Contact forces on a line: energy bounds for AAB, AAC and AABC with masses 6 : 1 : 6

Particles on a continuous line, at zero total momentum, have H = Σpᵢ²/2mᵢ − Σgᵢⱼ δ(xᵢ − xⱼ), with ħ = 1, masses m_A = 6, m_B = 1 and m_C = 6, and couplings g_AA = 3, g_AB = 1, g_AC = 1 and g_BC = 3. Like particles are bosons. Bound the bottom E of the spectrum of AAB, AAC and AABC, and test its stability.

Bounds given as decimals are rounded outwards (lower ones down, upper ones up), and decimal values of ε down. Percentages come from the printed numbers.

Pairs. If the kinetic energy is shared out as Σaᵢⱼpᵢⱼ², with pᵢⱼ conjugate to xᵢ − xⱼ, each attractive pair contributes at least −g²/4a. With μ the reduced mass, the naive a = 1/[2μ(N − 1)], for N particles, drops the pairs' overall motion, and Hall and Post's a = (mᵢ + mⱼ)/(2μΣm) does not. Their optimized version also mixes spectators' momenta into each pᵢⱼ (particles are numbered alphabetically). Percentages are gaps to the best upper bound, relative to its size.
For AAB, the attractive pairs AA and AB get a = (1/12, 7/24) and E ≥ −27 + 2 × (−6/7) = −201/7 (89%), or a = (2/13, 49/156) and E ≥ −117/8 + 2 × (−39/49) ≥ −16.22 (6.8%). With p₁₂ = (p₁ − p₂)/2 and p₁₃ = (p₁ − p₃)/2 + (12/25)p₂, the shares can be a = (0.16644, 0.27633), rounded down, and E ≥ −15.33 (0.98%).
For AAC, the attractive pairs AA and AC get a = (1/12, 1/12) and E ≥ −27 + 2 × (−3) = −33 (71%), or a = (1/9, 1/9) and E ≥ −81/4 + 2 × (−9/4) = −99/4 (28%). With p₁₂ = (p₁ − p₂)/2 and p₁₃ = (p₁ − p₃)/2 + (2/7)p₂, the shares can be a = (0.15946, 0.078400), rounded down, and E ≥ −20.49 (6.4%).
For AABC, the attractive pairs AA, AB, AC and BC get a = (1/18, 7/36, 1/18, 7/36) and E ≥ −81/2 + 2 × (−9/7) + 2 × (−9/2) − 81/7 = −891/14 (126%), or a = (2/19, 49/228, 2/19, 49/228) and E ≥ −171/8 + 2 × (−57/49) + 2 × (−19/8) − 513/49 ≥ −38.93 (38%). With p₁₂ = (p₁ − p₂)/2, p₁₃ = (p₁ − p₃)/2 + (21/50)p₂ + (8/25)p₄, p₁₄ = (p₁ − p₄)/2 + (1/4)p₂ − (1/16)p₃ and p₃₄ = (p₃ − p₄)/2 − (17/48)(p₁ + p₂), the shares can be a = (0.15592, 0.12587, 0.073047, 0.38609), rounded down, and E ≥ −31.08 (10%).

Orderings. Cut space into the orderings of the particles, and split each contact's g into shares y and y′ for the two orderings that meet there. In one ordering, give the particles numbers u that step up by y from left to right. Completing the squares |∂ᵢΨ + 2mᵢuᵢΨ|², with Σmu shifted to 0, absorbs those shares and leaves the energy ε = −2[Σmu² − (Σmu)²/Σm], so E ≥ min ε. One choice is y = g/2. Another is Barta's, 2mᵢuᵢ = −∂ᵢ ln ψ for ψ = exp(−Σκᵢⱼ|xᵢ − xⱼ|) with κ = μg, and then ε is ψ's local energy. Mirror images are counted together.
For AAB, κ = 9 (AA) and 6/7 (AB).
ordering | ε for y = g/2 | 2mu from ψ | its ε
AAB | −213/13 | −69/7, 57/7, 12/7 | −1479/98
ABA | −6 | −69/7, 0, 69/7 | −1587/98
Halving is limited by AAB, where u = (0, 3/2, 2) and E ≥ −2[35/2 − 11²/13] = −213/13 (7.9%). Barta's choice is limited by ABA, and gives E ≥ −1587/98 (6.7%).
For AAC, κ = 9 (AA) and 3 (AC).
ordering | ε for y = g/2 | 2mu from ψ | its ε
AAC | −26 | −12, 6, 6 | −18
ACA | −6 | −12, 0, 12 | −24
Halving is limited by AAC, where u = (0, 3/2, 2) and E ≥ −2[75/2 − 21²/18] = −26 (35%). Barta's choice is limited by ACA, and gives E ≥ −24 (25%).
For AABC, κ = 9 (AA), 6/7 (AB), 3 (AC) and 18/7 (BC).
ordering | ε for y = g/2 | 2mu from ψ | its ε
AABC | −1410/19 | −90/7, 36/7, −6/7, 60/7 | −1101/49
AACB | −690/19 | −90/7, 36/7, 24/7, 30/7 | −183/7
ABAC | −270/19 | −90/7, −18/7, 48/7, 60/7 | −1329/49
ABCA | −834/19 | −90/7, −18/7, 18/7, 90/7 | −1539/49
ACAB | −150/19 | −90/7, −18/7, 78/7, 30/7 | −237/7
BAAC | −594/19 | −30/7, −78/7, 48/7, 60/7 | −207/7
Halving is limited by AABC, where u = (0, 3/2, 2, 7/2) and E ≥ −2[91 − 32²/19] = −1410/19 (164%). Barta's choice is limited by ACAB, and gives E ≥ −237/7 (20%).

Best shares. Maximizing min ε, with y + y′ ≥ g at each contact, is a convex problem, whose solution is rounded here. The last column compares its multipliers with the orderings' probabilities in the best one-term trial state shown below, each rounded so that they add up to 1. For AAB:
ordering | y | ε | probability
AAB | 1.5, 0.205 | −15.19 | 0.915 / 0.920
ABA | 0.795, 0.795 | −15.17 | 0.085 / 0.080
So E ≥ −15.19, and with six decimals in y, E ≥ −15.1825 (0.0086%, 0.05 s).
For AAC:
ordering | y | ε | probability
AAC | 1.5, 0.103 | −19.33 | 0.759 / 0.784
ACA | 0.897, 0.897 | −19.32 | 0.241 / 0.216
So E ≥ −19.33, and with six decimals in y, E ≥ −19.319 (0.28%, <0.01 s).
For AABC:
ordering | y | ε | probability
AABC | 1.5, −0.625, 1.223 | −28.24 | 0.115 / 0.135
AACB | 1.5, 0.023, 1.777 | −28.24 | 0.292 / 0.306
ABAC | 0.003, 1.625, 0.286 | −28.22 | 0.076 / 0.078
ABCA | −0.2, 1.5, 0.714 | −28.25 | 0.062 / 0.056
ACAB | 0.831, 0.977, 1.2 | −28.24 | 0.191 / 0.177
BAAC | 0.997, 1.5, 0.169 | −28.25 | 0.264 / 0.248
So E ≥ −28.25, and with six decimals in y, E ≥ −28.24 (0.39%, 0.03 s).

Upper bounds. The state exp(−Σ c × gap between neighbours) is continuous if each rate c depends only on the two groups that the gap separates, and an ordering then has weight Π1/c, as does its mirror image.
For AAB, ψ has c = 69/7 (A|AB) and 12/7 (B|AA), and the weighted mean of its ε gives E ≤ −759/50. A sum of six such terms gives −15.1812 (0.1 s).
For AAC, ψ has c = 12 (A|AC) and 6 (C|AA), and the weighted mean of its ε gives E ≤ −96/5. Rates (12, 6.6) give −19.247, and a sum of six such terms gives −19.265 (0.1 s).
For AABC, ψ has c = 90/7 (A|ABC), 30/7 (B|AAC), 60/7 (C|AAB), 54/7 (AA|BC) and 108/7 (AB|AC), and the weighted mean of its ε gives E ≤ −531/19. Rates (13, 4.1, 9.3, 8.7, 15) give −28.07, and a sum of six such terms gives −28.13 (1.5 s).

Result. The same method bounds the fragments, whose energies are the break-up thresholds. For AAB, −15.1825 ≤ E ≤ −15.1812. The thresholds obey E(AA) ≥ −27/2 and E(AB) ≥ −3/7, so AAB is stable by at least 1.6. For AAC, −19.319 ≤ E ≤ −19.265. The thresholds obey E(AA) ≥ −27/2 and E(AC) ≥ −3/2, so AAC is stable by at least 5.7. For AABC, −28.24 ≤ E ≤ −28.13. The thresholds obey E(AAC) ≥ −19.32, E(BC) + E(AA) ≥ −17.36, E(AAB) ≥ −15.19 and E(ABC) ≥ −7.26, and the rest are no lower than the last, so AABC is stable by at least 8.8.